Is the ground state in a magnetic field rotationally symmetric?

(a) A particle in the plane has H = −∇² − BL + B²r²/4 + v, with L its angular momentum, B = 6 and v = 2r + 1/r². Let E(m) be its lowest energy with L = m. Without a field the ground state has m = 0. Prove or refute that it still has.
(b) As in (a), with v = 2r + 8/r².
(c) As in (a), with v = 2r + 16/r².

Bounds are rounded outwards (lower ones down, upper ones up). Differences and percentages come from the rounded numbers as printed.

(a) For ψ = rᵐe^(imθ)f(r) with m ≥ 0, f is a radial function in 2m + 2 dimensions with V = v + B²r²/4 − mB, and E(−m) = E(m) + 2mB.

For m = 3, V = 9r² + 2r − 18 + 1/r². Take f = φ = r⁴ e^(−7r), so that f′/φ = 4/r − 7. Averaging over the normalized φ², ⟨rⁿ⁺¹⟩/⟨rⁿ⟩ = (n + 16)/14, so ⟨1/r²⟩ = 14/15, ⟨1/r⟩ = 14/15, ⟨r⟩ = 8/7 and ⟨r²⟩ = 68/49. Then
  kinetic = ⟨49 − 56/r + 16/r²⟩ = 49 − 784/15 + 224/15 = 35/3
  potential = ⟨9r² + 2r − 18 + 1/r²⟩ = 612/49 + 16/7 − 18 + 14/15 = −1684/735
and E(3) ≤ 35/3 − 1684/735 = 2297/245 < 9.38.

For m = 0, V = 9r² + 2r + 1/r². For real W(r), integrating ‖ψ′ + Wψ‖² by parts gives H = A†A + U, with A = d/dr + W and U = V + div W − W², where div W = W′ + W/r (it is enough to treat ψ that vanish near r = 0). As A†A ≥ 0, E(0) ≥ inf U, and a number lies under U if the difference can be written with no negative term. With W = ar, U = (9 − a²)r² + 2r + 2a + 1/r², and inf U is largest near a = 2.29. For W = 2r,
  div W = 4 and W² = 4r²
  U = 5r² + 2r + 4 + 1/r²
  r²(U − 29/3) = 5r⁴ + 2r³ − 17r²/3 + 1 = r(r − 3/5)²(5r + 8) + (32/15)(r − 27/40)² + 7/250 ≥ 0
so E(0) ≥ 29/3 > 9.66.

So the claim is false. Uncertified, the levels for m = 0 to 5 are 13.511, 10.165, 9.390, 9.234, 9.263 and 9.362. The proved E(0) − E(3) ≥ 9.66 − 9.38 = 0.28 is 6.5% of the numerical difference.

(b) For m = 5, V = 9r² + 2r − 30 + 8/r². Take f = φ = r⁷ e^(−9r), so that f′/φ = 7/r − 9. Averaging over the normalized φ², ⟨rⁿ⁺¹⟩/⟨rⁿ⟩ = (n + 26)/18, so ⟨1/r²⟩ = 27/50, ⟨1/r⟩ = 18/25, ⟨r⟩ = 13/9 and ⟨r²⟩ = 13/6. Then
  kinetic = ⟨81 − 126/r + 49/r²⟩ = 81 − 2268/25 + 1323/50 = 837/50
  potential = ⟨9r² + 2r − 30 + 8/r²⟩ = 39/2 + 26/9 − 30 + 108/25 = −1481/450
and E(5) ≤ 837/50 − 1481/450 = 3026/225 < 13.45.

For m = 0, V = 9r² + 2r + 8/r². With W = ar, U = (9 − a²)r² + 2r + 2a + 8/r², and inf U is largest near a = 1.06. For W = r,
  div W = 2 and W² = r²
  U = 8r² + 2r + 2 + 8/r²
  r²(U − 159/8) = 8r⁴ + 2r³ − 143r²/8 + 8 = r(r − 1)²(8r + 18) + (81/8)(r − 8/9)² ≥ 0
so E(0) ≥ 159/8 > 19.87.

So the claim is false. Uncertified, the levels for m = 0 to 5 are 25.132, 20.213, 17.131, 15.263, 14.113 and 13.385. The proved E(0) − E(5) ≥ 19.87 − 13.45 = 6.42 is 55% of the numerical difference.

(c) For m = 5, V = 9r² + 2r − 30 + 16/r². Take f = φ = r⁸ e^(−9r), so that f′/φ = 8/r − 9. Averaging over the normalized φ², ⟨rⁿ⁺¹⟩/⟨rⁿ⟩ = (n + 28)/18, so ⟨1/r²⟩ = 6/13, ⟨1/r⟩ = 2/3, ⟨r⟩ = 14/9 and ⟨r²⟩ = 203/81. Then
  kinetic = ⟨81 − 144/r + 64/r²⟩ = 81 − 96 + 384/13 = 189/13
  potential = ⟨9r² + 2r − 30 + 16/r²⟩ = 203/9 + 28/9 − 30 + 96/13 = 119/39
and E(5) ≤ 189/13 + 119/39 = 686/39 < 17.59.

For m = 0, V = 9r² + 2r + 16/r². With W = ar, U = (9 − a²)r² + 2r + 2a + 16/r², and inf U is largest near a = 0.762. For W = r,
  div W = 2 and W² = r²
  U = 8r² + 2r + 2 + 16/r²
  r²(U − 205/8) = 8r⁴ + 2r³ − 189r²/8 + 16 = (r − 9/8)²(8r² + 20r + 45/4) + 451/256 ≥ 0
so E(0) ≥ 205/8 > 25.62.

So the claim is false. Uncertified, the levels for m = 0 to 5 are 32.492, 27.263, 23.447, 20.744, 18.838 and 17.481. The proved E(0) − E(5) ≥ 25.62 − 17.59 = 8.03 is 53% of the numerical difference.